A one-dimensional cluster A₃B₂ with contact forces

The real line holds three bosons A of mass 2 and two bosons B of mass 3. H = Σpᵢ²/2mᵢ + Σgᵢⱼδ(xᵢ − xⱼ) over ten pairs (ħ = 1), where g(AA) = 1, g(AB) = −4 and g(BB) = −1. Is A₃B₂ stable, and where is the bottom E of its spectrum?

Decimal bounds, including those on the margin of stability, are rounded outwards (lower ones down, upper ones up). Percentages come from the printed bounds.

A pair of reduced mass μ has the cusp exp(−κ|x|), with κ = −μg: κ(AA) = −1 × 1 = −1, κ(AB) = 4 × 6/5 = 24/5 and κ(BB) = 1 × 3/2 = 3/2. So AB is bound at −½ × 24/5 × 4 = −48/5 and B₂ is bound at −½ × 3/2 × 1 = −3/4.

Hall–Post: the internal kinetic energy is the sum of the pairs' relative ones with weights (mᵢ + mⱼ)/12, and each weight divides that pair's energy. Dropping the AA repulsion leaves E ≥ −6 × (48/5)/(5/12) − (3/4)/(1/2) = −6987/50 = −139.7400.

Barta: E is at least the least Hψ/ψ of any positive ψ. The product ψ of the ten cusps cancels every δ, and decays in each gap at the rate a = Σκ of the pairs spanning it. With vᵢ = −∂ᵢ ln ψ/mᵢ, the six orderings up to reflection have
ordering | a | v | Hψ/ψ = −Σ½mv² | probability, rounded to sum to 1
AAABB | 38/5, 86/5, 144/5, 159/10 | −19/5, −24/5, −29/5, 43/10, 53/10 | −361/25 − 576/25 − 841/25 − 5547/200 − 8427/200 = −14099/100 | 0.0754
AABAB | 38/5, 86/5, 139/10, 159/10 | −19/5, −24/5, 11/10, −1, 53/10 | −361/25 − 576/25 − 363/200 − 1 − 8427/200 = −8243/100 | 0.1562
AABBA | 38/5, 86/5, 139/10, 38/5 | −19/5, −24/5, 11/10, 21/10, 19/5 | −361/25 − 576/25 − 363/200 − 1323/200 − 361/25 = −1207/20 | 0.3267
ABAAB | 38/5, 139/10, 139/10, 159/10 | −19/5, −21/10, 0, −1, 53/10 | −361/25 − 1323/200 − 1 − 8427/200 = −6419/100 | 0.1933
ABABA | 38/5, 139/10, 139/10, 38/5 | −19/5, −21/10, 0, 21/10, 19/5 | −361/25 − 1323/200 − 1323/200 − 361/25 = −4211/100 | 0.2022
BAAAB | 159/10, 139/10, 139/10, 159/10 | −53/10, 1, 0, −1, 53/10 | −8427/200 − 1 − 1 − 8427/200 = −8627/100 | 0.0462
The least value, in AAABB, proves E ≥ −14099/100 = −140.9900. The probabilities go as 1/Πa, halved for ABABA and BAAAB with no separate mirror image, and averaging with their unrounded values gives E ≤ −68.1296.

The v need not be a gradient. Squaring ∂ᵢ + mᵢvᵢ proves E ≥ −max Σ½mv² whenever the separation speeds of two neighbours, before and after their exchange, add up to at least −2g: −2 for AA, 8 for AB and 2 for BB. The optimum rounds to this, with v reversed and negated in mirror images.
ordering | v | Σ½mv²
AAABB | −2.4, −3.4, −4.4, 2.9, 3.9 | 72.11
AABAB | −3.58, −4.58, −0.03, 0.67, 5.04 | 72.34545
AABBA | −3.9, −4.9, 0.67, 1.67, 5.3 | 72.1667
ABAAB | −4.7, −2.54, 0.91, −0.09, 5.13 | 72.07895
ABABA | −5.21, −2.43, 0, 2.43, 5.21 | 72.0029
BAAAB | −4.84, 1, 0, −1, 4.84 | 72.2768
In AABBA, for instance, AA has 2 × (−1) = −2, AB has 5.57 + 2.43 = 8 with ABABA, BB has 2 × 1 = 2 and BA has 3.63 + 4.37 = 8 with AABAB. Hence E ≥ −72.34545.

For an upper bound, let the rate in a gap depend freely on the two groups that it separates: a = 8.7 for A–A₂B₂, 15.1 for B–A₃B, 17.3 for A₂–AB₂, 15.3 for AB–A₂B and 25.4 for B₂–A₃.
ordering | probability | v | Σ½mv² | contacts Σga
AAABB | 0.1043 | −4.35, −4.3, −4.05, 103/30, 151/30 | 109.5 | 8.7 + 17.3 − 101.6 − 15.1 = −90.7
AABAB | 0.1731 | −4.35, −4.3, 2/3, 0.1, 151/30 | 76.09 | 8.7 − 69.2 − 61.2 − 60.4 = −182.1
AABBA | 0.3005 | −4.35, −4.3, 2/3, 2.2, 4.35 | 64.26 | 8.7 − 69.2 − 15.3 − 34.8 = −110.6
ABAAB | 0.1958 | −4.35, −2.2, 0, 0.1, 151/30 | 64.19 | −34.8 − 61.2 + 15.3 − 60.4 = −141.1
ABABA | 0.1699 | −4.35, −2.2, 0, 2.2, 4.35 | 52.37 | −34.8 − 61.2 − 61.2 − 34.8 = −192
BAAAB | 0.0564 | −151/30, −0.1, 0, 0.1, 151/30 | 76.02 | −60.4 + 15.3 + 15.3 − 60.4 = −90.2
The unrounded entries give E ≤ −69.8973, and sums of 3, 8 and 24 such functions, with identical particles told apart and then symmetrized, give −70.3452, −70.5665 and −70.7757 (8.1 s).

Against E ≤ −70.7757, relative gaps are 97% for Hall–Post, 99% for Barta and 2.0% for the unrounded v, whose bound is −72.1604 (20 ms). Dropping the AA repulsion lowers that to −83.876. Uncertified, the optimum's multipliers (and the trial state) give probability 0.274 (0.283) to AABBA, 0.184 (0.192) to ABAAB and 0.192 (0.189) to AABAB, the trial state's three likeliest orderings, while ⟨δ⟩ is 3.45 (3.72) for AA, 6.19 (6.10) for AB and 6.08 (6.13) for BB.

The same bound on the fragments gives thresholds of at least −49.0926 for A + A₂B₂, at least −27.5132 for AB + A₂B, at least −24.8500 for B + A₃B, at least −24.5847 for A₂ + AB₂ and −3/4 for B₂ + A₃. So A₃B₂ is stable, by at least 21.6831, or about 31% of |E|.